The magnetization curve of the spin-(½, 3/2, ½) Heisenberg isosceles triangular tube

Each cell n ∈ ℤ has spins aₙ, bₙ and cₙ of lengths ½, 3/2 and ½ (ħ = 1), and

H = H₀ − h Sᶻ_total, with H₀ = Σₙ [aₙ·aₙ₊₁ + bₙ·bₙ₊₁ + cₙ·cₙ₊₁ − 2 (aₙ·bₙ + bₙ·cₙ) + 0.5 aₙ·cₙ].

Bound M, the ground state's Sᶻ per cell, for h ≥ 0.

Bounds on energies, M and h are rounded outwards (lower ones down, upper ones up). Widths come from the printed bounds.

Let e(h) be the ground-state energy per cell. At h = 3.2, the translates of

K = a₂·a₃ + b₁·b₂ + c₁·c₂ − 2 a₂·b₂ − b₁·c₁ − b₂·c₂ + 0.5 a₂·c₂ − 2.5 aᶻ₂ − 0.7 aᶻ₃ − 1.75 bᶻ₁ − 1.45 bᶻ₂ − 1.75 cᶻ₁ − 1.45 cᶻ₂

add up to H. The lowest sectors of K begin at −8.499 for total Sᶻ = 1 (46 states), −9.046 for 2 (32), −9.2165 for 3 (17) and −9.040 for 4 (6). So e(3.2) ≥ −9.217.

Below, L ≤ e comes in the same way from clusters of up to nine spins, with optimized weights. These are separate certificates, which are not printed, and L(3.2) = −8.998 improves on the bound from K. A matrix-product state with ⟨H₀⟩ ≤ ε and magnetization m (both rounded safely) gives e ≤ U = ε − hm, rounded up. Reversing all spins shows that M ≥ 0 for h > 0. A ground state at h is a trial state at h′, so (h′ − h)M ≤ U(h) − L(h′), and the best h′ on each side gives the last column. A cluster certificate proves M = 2.5 for h > 5.001.

h | ε | m | U | L | proved M
0 | −6.1575 | 0 | −6.1575 | −6.344 | within ±0.44
0.4 | −6.1201 | 0.1804 | −6.1922 | −6.385 | 0 to 0.65
0.8 | −5.9914 | 0.3938 | −6.3064 | −6.507 | 0 to 0.88
1.2 | −5.7658 | 0.6191 | −6.5087 | −6.71 | 0.15 to 1.08
1.6 | −5.4429 | 0.8497 | −6.8024 | −7.007 | 0.36 to 1.29
2 | −5.0285 | 1.0799 | −7.1883 | −7.368 | 0.59 to 1.51
2.4 | −4.5368 | 1.3036 | −7.6654 | −7.834 | 0.82 to 1.67
2.8 | −3.9898 | 1.5142 | −8.2295 | −8.393 | 1.07 to 1.87
3.2 | −3.4085 | 1.7082 | −8.8747 | −8.998 | 1.30 to 1.99
3.6 | −2.8062 | 1.8855 | −9.594 | −9.728 | 1.50 to 2.17
4 | −2.1855 | 2.0489 | −10.3811 | −10.463 | 1.72 to 2.27
4.4 | −1.5409 | 2.2025 | −11.2319 | −11.32501 | 1.92 to 2.37
4.8 | −0.8287 | 2.3571 | −12.1427 | −12.192 | 2.09 to 2.46
5.2 | −0.125 | 2.5 | −13.125 | −13.125 | 2.5

The trial magnetization rises at every step of this grid until it saturates.

At h = 2.4, the rows 1.6 and 3.2 give (−7.007 + 7.6654)/0.8 ≤ M ≤ (−7.6654 + 8.998)/0.8. That interval depends on the cluster (a run of sites in the order a₁, b₁, c₁, a₂, …) as follows.

best of up to three clusters of each length, by the sum of both L | L(1.6) | L(3.2) | M(2.4) | width, as a part of saturation | time
a₁…c₂ | −7.385 | −9.212 | 0.35 to 1.94 | 64% | 0.1 s
b₁…b₃ | −7.092 | −9.033 | 0.71 to 1.71 | 40% | 0.3 s
a₁…b₃ | −7.054 | −9.014 | 0.76 to 1.69 | 37% | 1 s
first table (up to 9 spins) | −7.007 | −8.998 | 0.82 to 1.67 | 34% | 3 s

The rounded table can't prove an exactly flat plateau, but it limits how wide one can be. A state of magnetization M has ⟨H₀⟩ ≥ L + hM for every row of the first table. To be a ground state it must lie at or below every trial energy, which is possible only between the fields listed here for chosen values of M.

M | ⟨H₀⟩ ≥ | lowest h | highest h
1/2 | −6.107 | (−6.107 + 6.1575)/0.5 ≥ 0.10 | (−5.0285 + 6.107)/(1.0799 − 0.5) ≤ 1.86
3/2 | −4.193 | (−4.193 + 5.0285)/(1.5 − 1.0799) ≥ 1.98 | (−2.8062 + 4.193)/(1.8855 − 1.5) ≤ 3.60